Is Seidl's plan optimal for five electrons with a softened Coulomb repulsion?

On a continuous line, the unit cells from x = 0 to 9 have constant densities ρ = A 0.9, B 0.6, C 0.25, D 0.3, E 0.7, F 0.9, G 0.75, H 0.35, J 0.25. Pairs at distance d repel with w = 1/√(d² + 1). V is the least mean repulsion of any plan, a joint distribution of the 5 positions with density ρ.

Bounds on V are rounded outwards (lower ones down, upper ones up), and percentages come from the printed numbers. Numbers after “at least” are rounded down, and those after “within” up, as is the constant κ.

With ∫xρ = 20.75 and ∫x²ρ ≈ 118.067, the mean d² of a pair is at most (1/2)(118.067 − 430.563/5) ≈ 15.98, which would need a fixed centre of mass. As w is falling and convex in d², V ≥ 2.426.

The running totals of ρ are 0.9, 1.5, 1.75, 2.05, 2.75, 3.65, 4.4, 4.75, 5. Seidl's plan puts particles where they reach t, t + 1, t + 2, t + 3 and t + 4, for t uniform in (0, 1), moving linearly through
t | positions | repulsion, at the unrounded positions
0 | 0, 1.17, 3.83, 5.28, 6.47 | 3.583
0.05 | 0.06, 1.25, 4, 5.33, 6.53 | 3.599
0.4 | 0.44, 1.83, 4.5, 5.72, 7 | 3.572
0.5 | 0.56, 2, 4.64, 5.83, 7.29 | 3.496
0.65 | 0.72, 2.6, 4.86, 6, 7.71 | 3.405
0.75 | 0.83, 3, 5, 6.13, 8 | 3.373
0.9 | 1, 3.5, 5.17, 6.33, 8.6 | 3.293
1 | 1.17, 3.83, 5.28, 6.47, 9 | 3.284
Integrating over t gives V ≤ 3.4709. The plan would be optimal if w were convex in d, but w is concave below d ≈ 0.707. The tangent at d = 1.28 stays under w down to 0, and using it on that stretch makes w convex and gives V ≥ 3.4697. The two differ because neighbours come within 1.14.

A plan on cell centres becomes a continuous one, with the same distances, when all particles slide together across their cells. This one gives V ≤ 3.594:
probability | cells | d | repulsion, rounded
0.05 | ABDFG | 1, 3, 5, 6, 2, 4, 5, 2, 3, 1 | 3.740
0.35 | ABEFG | 1, 4, 5, 6, 3, 4, 5, 1, 2, 1 | 3.926
0.1 | ABEFH | 1, 4, 5, 7, 3, 4, 6, 1, 3, 2 | 3.481
0.15 | ACEFH | 2, 4, 5, 7, 2, 3, 5, 1, 3, 2 | 3.457
0.1 | ACEGH | 2, 4, 6, 7, 2, 4, 5, 2, 3, 1 | 3.352
0.15 | ADFGJ | 3, 5, 6, 8, 2, 3, 5, 1, 3, 2 | 3.231
0.1 | BDFGJ | 2, 4, 5, 7, 2, 3, 5, 1, 3, 2 | 3.457

For a lower bound, take any plan and round each coordinate up or down at random, independently and without bias, to a mesh of spacing h. That adds a variance of h²/6 on average, so if w″ ≤ κ the repulsion rises by at most κh²/6 for each pair, or 5κh²/3 in all. Here w″ peaks at d² = 1.5, and κ = 0.203 suffices. Whatever the plan, each cell's weight goes equally to its ends, giving node occupations m. So for any potential u on the nodes, the rounded plan costs at least the mesh bound, Σmu + min(repulsion − Σu), minimized over all their configurations. For h = 1, with an optimal u rounded:
x = 0, 1, 2, 3, 4, 5, 6, 7, 8, 9: m = 0.45, 0.75, 0.425, 0.275, 0.5, 0.8, 0.825, 0.55, 0.3, 0.125; u = 0.431, 0.792, 0.741, 0.718, 1.01, 1.223, 1.145, 0.699, 0.254, 0
Rounded down, Σmu is 4.189 and the minimum is −0.6748, with particles at 1, 4, 5, 6 and 9.

Finer meshes, with upper bounds from sliding plans across cells of side h (the best of which stands for V in gap/V), give
h | nodes | mesh bound | 5κh²/3, rounded up | V ≥ | V ≤ | gap/V | time
1 | 10 | 3.514 | 0.339 | 3.175 | 3.594 | 12% | 0.02 s
1/2 | 19 | 3.478 | 0.085 | 3.393 | 3.508 | 3.3% | 0.08 s
1/4 | 37 | 3.4726 | 0.0212 | 3.4514 | 3.4788 | 0.79% | 0.9 s
1/8 | 73 | 3.4712 | 0.0053 | 3.4659 | 3.4730 | 0.20% | 18 s

The best of these bounds are 3.4697 ≤ V ≤ 3.4709, so Seidl's plan is within 0.035%, but not proved optimal. Changing the range in w = 1/√(d² + s), and taking the better of the mesh h = 1/8 and the bounds from Seidl's plan:
s | V ≥ | V ≤ | Seidl's plan | which is
0.25 | 3.8172 | 3.8173 | 3.8173 | optimal, as the tangent at d = 0.64 leaves w unchanged at all its distances
2.25 | 3.1033 | 3.1049 | 3.1049 | within 0.052%, but not proved optimal
9 | 2.26705 | 2.26756 | 2.27508 | too high by at least 0.33%